Two-sided Dirac bounds for a muon bound to a hollow Cr nucleus

In the continuum in three dimensions (ħ = c = 1, unit mass), the radial Dirac equations are G′ + κG/r = (1 + E − V)F and F′ − κF/r = (1 − E + V)G, with V = −0.175/1.9 for r < 1.9 and −0.175/r beyond. This models a fixed nucleus with Z = 24, with rounded parameters and no other forces, and mc² is taken as 105.7 MeV. Bound the lowest level above −1 for κ = −1 (1s1/2), κ = −2 (2p3/2) and κ = 1 (2p1/2). Errors are relative to the binding energy 1 − E.

Bounds are rounded outwards (lower ones down, upper ones up). Errors come from the printed numbers.

Eliminating F shows that Q = ∫[(G′ + κG/r)²/(1 + E − V) + (1 − E + V)G²] dr vanishes on an eigenfunction. Its denominator is positive for E > −1, as V ≤ 0. Completing the square with any guess y(r) for −F/G gives Q ≥ ∫(1 + y²)(L − E)G² dr, where L = V + (1 − y² + y′ − 2κy/r)/(1 + y²). So E ≥ inf L. Since Q falls as E rises, any G with Q < 0 at a trial energy under 1 puts a level below it (Talman's minimax). Averages are taken in G². From a simple start, and with coefficients from convex optimization, each step adds the term that does best and can be rounded and proved in interval arithmetic, with near ties going to the shorter formula. A few of the others, picked by rank, are compared with it, using unrounded and uncertified optima. The tables give L at a few radii, the lower bound's error, and the time to round and prove it. Errors are measured from the middle of a validated node count's interval.

Take κ = −1 (1s1/2). As V ≥ −0.175/r, E ≥ √(1 − 0.175²) ≥ 0.9845 (9.8%).
1. With y = 0.0882, L = V + (0.99222076 + 0.1764/r)/1.00777924 ≥ 0.9845, tightest at r = ∞.
2. Adding r/√(1 + r²) removes 33% of the error. That gain would be 65% as large with e^(−r) and under 1% with r/(4 + r²). The constant drops out. With y = 0.0864r/√(1 + r²), y′ + 2y/r = 0.0864(3 + 2r²)/(1 + r²)^(3/2) and L ≥ 0.98496, tightest at r ≈ 1.9 and 8.2.
A node count gives 0.98588157 < E < 0.98588158.
step | L(1) | L(4.2) | L(8.3) | L(14) | L(30) | error | time
1 | 1.0675 | 0.9846 | 0.9846 | 0.9846 | 0.9846 | 9.8% | 10 ms
2 | 1.05262 | 0.98511 | 0.98497 | 0.98501 | 0.98508 | 6.5% | 70 ms
G = r e^(−0.16r) has ⟨V⟩ ≈ −0.0267153 and ⟨0.16²/(1.98601 − V)⟩ ≈ 0.0127201, whose sum is below −0.01399, so E ≤ 0.98601 (0.91%). G = r e^(−0.166√(r² + 4)) has ⟨V⟩ ≈ −0.026451672 and ⟨(0.166r/√(4 + r²))²/(1.9858845 − V)⟩ ≈ 0.012336136, whose sum is below −0.0141155, so E ≤ 0.9858845 (0.021%). The Schrödinger equation gives about 0.9859406, rest mass included, which these bounds exclude even without the node count.

Take κ = −2 (2p3/2). As V ≥ −0.175/r, E ≥ √(1 − (0.175/2)²) ≥ 0.99616451 (0.017%).
1. With y = 0.0438341, y′ + 4y/r = 0.1753364/r and L ≥ 0.99616451, tightest at r = ∞.
A node count gives 0.9961651493 < E < 0.9961651495.
step | L(7) | L(16) | L(27) | L(41) | L(70) | error | time
1 | 0.99616453 | 0.99616452 | 0.99616452 | 0.99616452 | 0.99616452 | 0.017% | 10 ms
G = r² e^(−0.088r) has ⟨V⟩ ≈ −0.00769935682 and ⟨0.088²/(1.9961652 − V)⟩ ≈ 0.00386455139, whose sum is below −0.0038348, so E ≤ 0.9961652 (0.0013%).

Take κ = 1 (2p1/2).
1. With y = −1.433/r + 0.0424, y′ − 2y/r = 4.299/r² − 0.0848/r and L ≥ 0.996037, tightest at r ≈ 22.
2. Adding 1/(1 + r) removes 94% of the error. That gain would be 99% as large with r/(25 + r²). With y = −1.256/r + 0.044026 − 0.244/(1 + r), y′ − 2y/r = 3.768/r² − 0.088052/r + 0.244(2 + 3r)/(r(1 + r)²) and L ≥ 0.9961306, tightest at r ≈ 20 and ∞.
3. Adding r/√(25 + r²) removes 66% of the error. That gain would be 95% as large with 1/(5 + r). With y = −1.233/r + 0.0397 − 0.26644/(1 + r) + 0.004304r/√(25 + r²), y′ − 2y/r = 3.699/r² − 0.0794/r + 0.26644(2 + 3r)/(r(1 + r)²) − 0.004304(25 + 2r²)/(25 + r²)^(3/2) and L ≥ 0.9961347, tightest at r ≈ 6.7, 21 and ∞.
A node count gives 0.9961367713 < E < 0.9961367714.
step | L(7) | L(16) | L(26) | L(41) | L(70) | error | time
1 | 0.997340 | 0.996091 | 0.996043 | 0.996110 | 0.996205 | 2.6% | 70 ms
2 | 0.9962147 | 0.9961314 | 0.9961312 | 0.9961323 | 0.9961327 | 0.16% | 0.1 s
3 | 0.9961349 | 0.9961349 | 0.9961348 | 0.9961350 | 0.9961352 | 0.054% | 0.3 s
G = r² e^(−0.089r) has ⟨V⟩ ≈ −0.0077868211 and ⟨(3/r − 0.089)²/(1.99613708 − V)⟩ ≈ 0.0039238916, whose sum is below −0.00386292, so E ≤ 0.99613708 (0.0080%). G = r^1.98 e^(−0.0879r) has ⟨V⟩ ≈ −0.00776821614 and ⟨(2.98/r − 0.0879)²/(1.99613684 − V)⟩ ≈ 0.00390504701, whose sum is below −0.00386316, so E ≤ 0.99613684 (0.0018%).

Without the node counts, the best bounds above put E(−2) − E(−1) between 1.086 and 1.185 MeV, and E(1) − E(−2) between −0.00323 and −0.00292 MeV, which fixes the sign of this spin–orbit splitting.